Lower bounds from smaller clusters, for charges (−2, −1, +2, +2) of masses (10, 1.5, 1, 1) in a plane

Four point charges move in a continuous plane, with H = Σ pᵢ²/2mᵢ + Σᵢ<ⱼ qᵢqⱼ/rᵢⱼ and ħ = 1. Particles 1 to 4 have charges −2, −1, +2, +2 and masses 10, 1.5, 1, 1. E is the bottom of the spectrum, at zero total momentum, with identical particles symmetric in space. Labels such as 13 name groups of particles. Bound E by splitting H.

Bounds are rounded outwards (lower ones down, upper ones up). Gaps, and percentages of them, come from the printed numbers.

If H is split into pieces, E is at least the sum of their ground energies. An attraction −g/r with kinetic energy νk²/2, where the momentum k is conjugate to the separation, has the ground energy −2g²/ν. An isolated pair has ν = 1/mᵢ + 1/mⱼ:
attracting pairs | g | ν | energy alone
13, 14 | 4 | 1.1 | −29.09
23, 24 | 2 | 5/3 | −4.8

Drop the repulsions (12, 34) and divide each particle's kinetic energy equally among its attractions. Rounded down, the pairs get ν₁₃ = ν₁₄ = 0.55; ν₂₃ = ν₂₄ = 5/6, so E ≥ −2[2 × 16/0.55 + 2 × 4/(5/6)] ≥ −135.57. Better, particle 1 gives 0.5 to 13 and 0.5 to 14; 2 gives 0.5 to 23 and 0.5 to 24; 3 gives 0.87 to 13 and 0.13 to 23; 4 gives 0.87 to 14 and 0.13 to 24. Then ν₁₃ = ν₁₄ = 0.92; ν₂₃ = ν₂₄ = 0.4633, and E ≥ −2[2 × 16/0.92 + 2 × 4/0.4633] ≥ −104.11.

At zero total momentum p₁ can be eliminated, and any combination Σcₙpₙ with cⱼ − cᵢ = 1 (and c₁ = 0) is conjugate to the separation of i and j. A semidefinite program picks
k₁₃ = 0.22p₂ + p₃ + 0.07p₄, ν₁₃ = 0.999
k₁₄ = 0.22p₂ + 0.07p₃ + p₄, ν₁₄ = 0.999
k₂₃ = −0.66p₂ + 0.34p₃ − 0.07p₄, ν₂₃ = 0.758
k₂₄ = −0.66p₂ − 0.07p₃ + 0.34p₄, ν₂₄ = 0.758
To three decimals, Σνk² is 0.757p₂² + 1.095p₃² + 1.095p₄² + 0.2p₂·p₃ + 0.2p₂·p₄ + 0.208p₃·p₄, and twice the kinetic energy is 0.767p₂² + 1.1p₃² + 1.1p₄² + 0.2p₂·p₃ + 0.2p₂·p₄ + 0.2p₃·p₄. Unrounded, the latter minus the former is positive semidefinite. So E ≥ −2[2 × 16/0.999 + 2 × 4/0.758] ≥ −85.18.

A triple can also keep part of a repulsion. Each takes a positive part of the kinetic form, which fixes its three ν (rounded here, with their shares of the isolated values; the rest of each is spent in triples that lack that pair). Its energy is at least inf (hφ)/φ for its Hamiltonian h and any φ > 0 (Barta). Here log φ is a polynomial of 255 terms in compactified distances, and Bernstein expansions verify the infimum. With optimized shares:
134: potential −3.32/r₁₃ − 3.32/r₁₄ + 3.88/r₃₄, with ν₁₃ = 0.8361 (76%), ν₁₄ = 0.8361 (76%), ν₃₄ = 1.3200 (66%). Its pair 13 alone would have −26.37, and the triple is above −27.340.
234: potential −0.2/r₂₃ − 0.2/r₂₄ + 0.12/r₃₄, with ν₂₃ = 0.1285 (7.7%), ν₂₄ = 0.1285 (7.7%), ν₃₄ = 0.0106 (0.53%). Its pair 23 alone would have −0.6226, and the triple is above −1.033.
123 (and likewise 124): potential −0.68/r₁₃ − 1.8/r₂₃ + 1/r₁₂, with ν₁₃ = 0.2531 (23%), ν₂₃ = 0.9310 (56%), ν₁₂ = 0.2538 (33%). Its pair 23 alone would have −6.960, and the triple is above −7.185.
So E ≥ −27.340 − 1.033 − 2 × 7.185 ≥ −42.75.

From above, 200 correlated Gaussians give E ≤ −38.40, in ball arithmetic. Relative to that energy:
pieces | E ≥ | gap | seconds
pairs, equal shares | −135.57 | 253% | –
pairs, tuned shares | −104.11 | 171% | –
pairs, mixed momenta | −85.18 | 122% | 0.03
triples | −42.75 | 11% | 120
Thus −42.75 ≤ E ≤ −38.40, from the row for triples. Triples close 91% of the gap that pairs leave.

The rest is uncertified. The triples' own trial energies add up to −42.04, so up to about 16% of their gap comes from bounding them, and the rest from the splitting. With the repulsions dropped, the best triples would give about −81.6. In the Gaussian state the repulsion is 8.30 (12) and 18.8 (34), or 58% of the pairs' gap of 46.78. Each triple's mean in that state exceeds its bound. The last column is the loss, relative to |E|, of the best splitting without that triple and its copies.
triple | mean | excess, over all copies | loss without it
134 | −25.999 | 1.341 | 50%
234 | −0.704 | 0.329 | under 0.5%
123 (×2) | −5.853 | 2.664 | 29%

The relaxations' optimal ⟨1/r⟩, beside the Gaussian state's:
pairs | coupling | pairs' optimum | triples' optimum | Gaussians
12 | +2 | dropped | 4.0 | 4.15
13, 14 | −4 | 16.0 | 10 | 10.6
23, 24 | −2 | 10.6 | 6.2 | 4.71
34 | +4 | dropped | 3.6 | 4.69